The Neumann gap of a polyomino of 26 squares

· · A B C · ·
· D E F G · ·
· H I J K L M
· N O P Q R S
T U V · W X ·
Y · · · · Z ·

With ∂ψ/∂n = 0 on the boundary of these 26 unit squares, the continuum −∇² has λ₁ = 0. Bound λ₂. How good are the upper bounds from its area and moments?

Bounds are rounded outwards (lower ones down, upper ones up). Widths and ratios come from the printed bounds.

Let m be the mean of ψ on a square. Over adjacent pairs, Σ(m − m′)² ≤ ∫|∇ψ|², and the variance within the squares is at most ∫|∇ψ|²/π². Adding the variances between and within them gives 1/λ₂ ≤ 1/a + 1/π², where a is the gap of the squares' graph Laplacian.

Dropping AE, CG, DH, EI, GK, NO, OP, PQ, QR, RS, UV and WX leaves a tree. Join every pair of squares by its path. By Cauchy–Schwarz, 26/a is at most the largest total length of the paths through one link.

link | smaller side | sizes | each side's summed distances to it | total length
JK | KLMQRSWXZ | 9, 17 | 18, 43 | 9×17 + 17×18 + 9×43 = 846
IJ | HINOTUVY | 8, 18 | 18, 44 | 8×18 + 18×18 + 8×44 = 820
FJ | ABCDEFG | 7, 19 | 9, 54 | 7×19 + 19×9 + 7×54 = 682
KL | LMRSXZ | 6, 20 | 9, 63 | 6×20 + 20×9 + 6×63 = 678
HI | HNTUY | 5, 21 | 10, 65 | 5×21 + 21×10 + 5×65 = 640
HN | NTUY | 4, 22 | 6, 86 | 4×22 + 22×6 + 4×86 = 564
NU | TUY | 3, 23 | 3, 108 | 3×23 + 23×3 + 3×108 = 462
LR | RXZ | 3, 23 | 3, 86 | 3×23 + 23×3 + 3×86 = 396
BF | ABC | 3, 23 | 2, 77 | 3×23 + 23×2 + 3×77 = 346
TU | TY | 2, 24 | 1, 131 | 2×24 + 24×1 + 2×131 = 334
RX | XZ | 2, 24 | 1, 109 | 2×24 + 24×1 + 2×109 = 290
LM | MS | 2, 24 | 1, 89 | 2×24 + 24×1 + 2×89 = 250
EF | DE | 2, 24 | 1, 79 | 2×24 + 24×1 + 2×79 = 230
IO | OV | 2, 24 | 1, 77 | 2×24 + 24×1 + 2×77 = 226
KQ | QW | 2, 24 | 1, 75 | 2×24 + 24×1 + 2×75 = 222
TY | Y | 1, 25 | 0, 155 | 25 + 155 = 180
XZ | Z | 1, 25 | 0, 133 | 25 + 133 = 158
MS | S | 1, 25 | 0, 113 | 25 + 113 = 138
DE | D | 1, 25 | 0, 103 | 25 + 103 = 128
AB | A | 1, 25 | 0, 101 | 25 + 101 = 126
BC | C | 1, 25 | 0, 101 | 25 + 101 = 126
OV | V | 1, 25 | 0, 101 | 25 + 101 = 126
QW | W | 1, 25 | 0, 99 | 25 + 99 = 124
FG | G | 1, 25 | 0, 81 | 25 + 81 = 106
JP | P | 1, 25 | 0, 69 | 25 + 69 = 94

So a ≥ 13/423 and λ₂ ≥ 0.0306. The full Laplacian has the diagonal (2, 3, 2, 2, 4, 4, 3, 3, 4, 4, 4, 3, 2, 3, 4, 3, 4, 4, 2, 2, 3, 2, 2, 3, 1, 1). With 0.143 taken off it, the pivots are 1.86, 2.32, 1.43, 1.86, 2.62, 2.65, 1.42, 2.16, 2.53, 2.49, 2.16, 2.39, 1.44, 2.10, 2.24, 1.06, 0.480, −3.29, 3.27, 1.86, 2.42, 2.12, 1.67, 1.76, 0.114, 0.0060. Only R's is negative, so a > 0.143 and λ₂ ≥ 0.140. From above, try a bilinear ψ with these corner values:

  ·   ·   2   1   0  −1   ·   ·
  ·   5   3   1  −1  −2   ·   ·
  ·   6   5   2  −2  −6 −12 −13
  ·   9   7   3  −3  −9 −12 −14
 19  15  11   6  −6 −11 −13 −14
 20  18  12  11 −11 −13 −14   ·
 21  21   ·   ·   · −15 −15   ·

Summed from A to Z, ∫|∇ψ|² = (16 + 16 + 12 + 28 + 52 + 58 + 84 + 52 + 88 + 154 + 178 + 144 + 16 + 208 + 196 + 522 + 220 + 52 + 16 + 82 + 178 + 124 + 156 + 28 + 34 + 16)/6 = 455, ∫ψ² = (118 + 10 + 42 + 826 + 298 + 28 + 312 + 1666 + 694 + 76 + 988 + 3492 + 5860 + 4072 + 1738 + 252 + 2002 + 4582 + 6328 + 11704 + 7144 + 3658 + 3858 + 5866 + 14416 + 7318)/36 = 7279/3 and ∫ψ = −1/2. Without its mean, ψ gives λ₂ ≤ 0.188. On triangles of diameter h, Crouzeix–Raviart elements with Liu's correction, and conforming linear ones, give these lower and upper bounds:

h | edges | lower | upper | width/upper | time
1 | 171 | 0.155 | 0.189 | 18% | 10 ms
1/2 | 654 | 0.164 | 0.177 | 7.3% | 30 ms
1/4 | 2556 | 0.1676 | 0.1728 | 3.0% | 60 ms
1/8 | 10104 | 0.1691 | 0.1712 | 1.2% | 0.5 s (also bounding λ₃ to λ₆)

From the picture's lower left corner, the centroid is (7/2, 79/26), the variances of x and y are 37/12 and 4417/2028, and their covariance is 2/13. So 4x + y, less its mean, gives λ₂ ≤ 0.323, which is 1.9 times the table's 0.1712. The disc of equal area (Szegő–Weinberger) gives 1.8412²π/26 ≤ 0.410, or 2.4 times.